Stability against breakup of a biexciton with hole masses 5 and 1 and electron masses 5 and 1

Four point charges move in continuous three-dimensional space, with H = Σ pᵢ²/2mᵢ + Σᵢ<ⱼ qᵢqⱼ/rᵢⱼ and ħ = 1. Particles 1 to 4 have charges +1, −1, +1, −1 and masses 5, 5, 1, 1. E is the bottom of the spectrum, at zero total momentum. Labels such as 12 name groups of particles. Is there a bound state, and by how much?

All bounds are rounded outwards (lower ones down, upper ones up). Percentages come from the printed numbers and, except the first trial function's, are rounded down.

By the HVZ theorem the continuum starts at the lowest breakup into two fragments. A trial energy proves binding only against lower bounds on those. A fragment with no attraction counts as 0, and a pair with attraction −g/r and ν = 1/mᵢ + 1/mⱼ has −g²/(2ν). Triples are bounded below by a verified local energy (Barta) or by their pairs. Upper bounds come from Gaussians or from their own breakups. Rounded outwards:
12: g = 1, ν = 0.4, energy −1.25
14, 23: g = 1, ν = 1.2, energy [−0.416667, −0.416666]
34: g = 1, ν = 2, energy −0.25
123, 124: [−1.251710, −1.250000], not shown to be below its pair 12
134, 234: [−0.417605, −0.416666], not shown to be below its pair 14

The breakups, up to symmetry, are:
fragments | their charges | energy
12 + 34 | 0, 0 | −1.5
123 + 4 | +1, −1 | [−1.251710, −1.250000]
14 + 23 | 0, 0 | [−0.833334, −0.833332]
134 + 2 | +1, −1 | [−0.417605, −0.416666]
13 + 24 | +2, −2 | 0
The lowest is 12 + 34.

A first trial function is exp(−Σ aᵢⱼrᵢⱼ²), with a₁₂ = 1.8, a₁₄ = a₂₃ = 0.0013, a₃₄ = 0.070 and the rest zero. Its kinetic energy is (3/2)Σaν ≈ (3/2)(1.8 × 0.4 + 2 × 0.0013 × 1.2 + 0.070 × 2) ≈ 1.295. Each ⟨1/r⟩ is √(8/(πΩ)), where Ω is the pair's resistance in a network of conductances aᵢⱼ: Ω₁₂ = 0.5554, Ω₁₃ = Ω₂₄ = 388.3, Ω₁₄ = Ω₂₃ = 388.3, Ω₃₄ = 14.15. The potential energy is −2.141 + 2 × 0.08098 − 2 × 0.08098 − 0.4242 ≈ −2.565. The total, about −1.270, is 15% short of −1.500000.

Sums of such Gaussians, symmetrized and with every aᵢⱼ locally optimized as a random search adds terms, under a growing cap on their widths, give in ball arithmetic the upper bounds U. Margins are relative, and rounded down.
Gaussians | U | margin below −1.500000 | seconds
1 | −1.2704 | −15.4% | 0.06
3 | −1.4517 | −3.22% | 0.3
8 | −1.4950 | −0.334% | 0.8
20 | −1.499383 | −0.0412% | 1.7
60 | −1.499894 | −0.00707% | 3.6
200 | −1.499951 | −0.00327% | 15

The best U stays 4.9×10⁻⁵ above the fragments' upper bound, with ⟨r₁₃⟩ = 120 in the last trial state. So no binding is found, though these bounds don't exclude it. A separate splitting of H into triples gives E ≥ −1.5201, so the binding energy is at most 0.0201.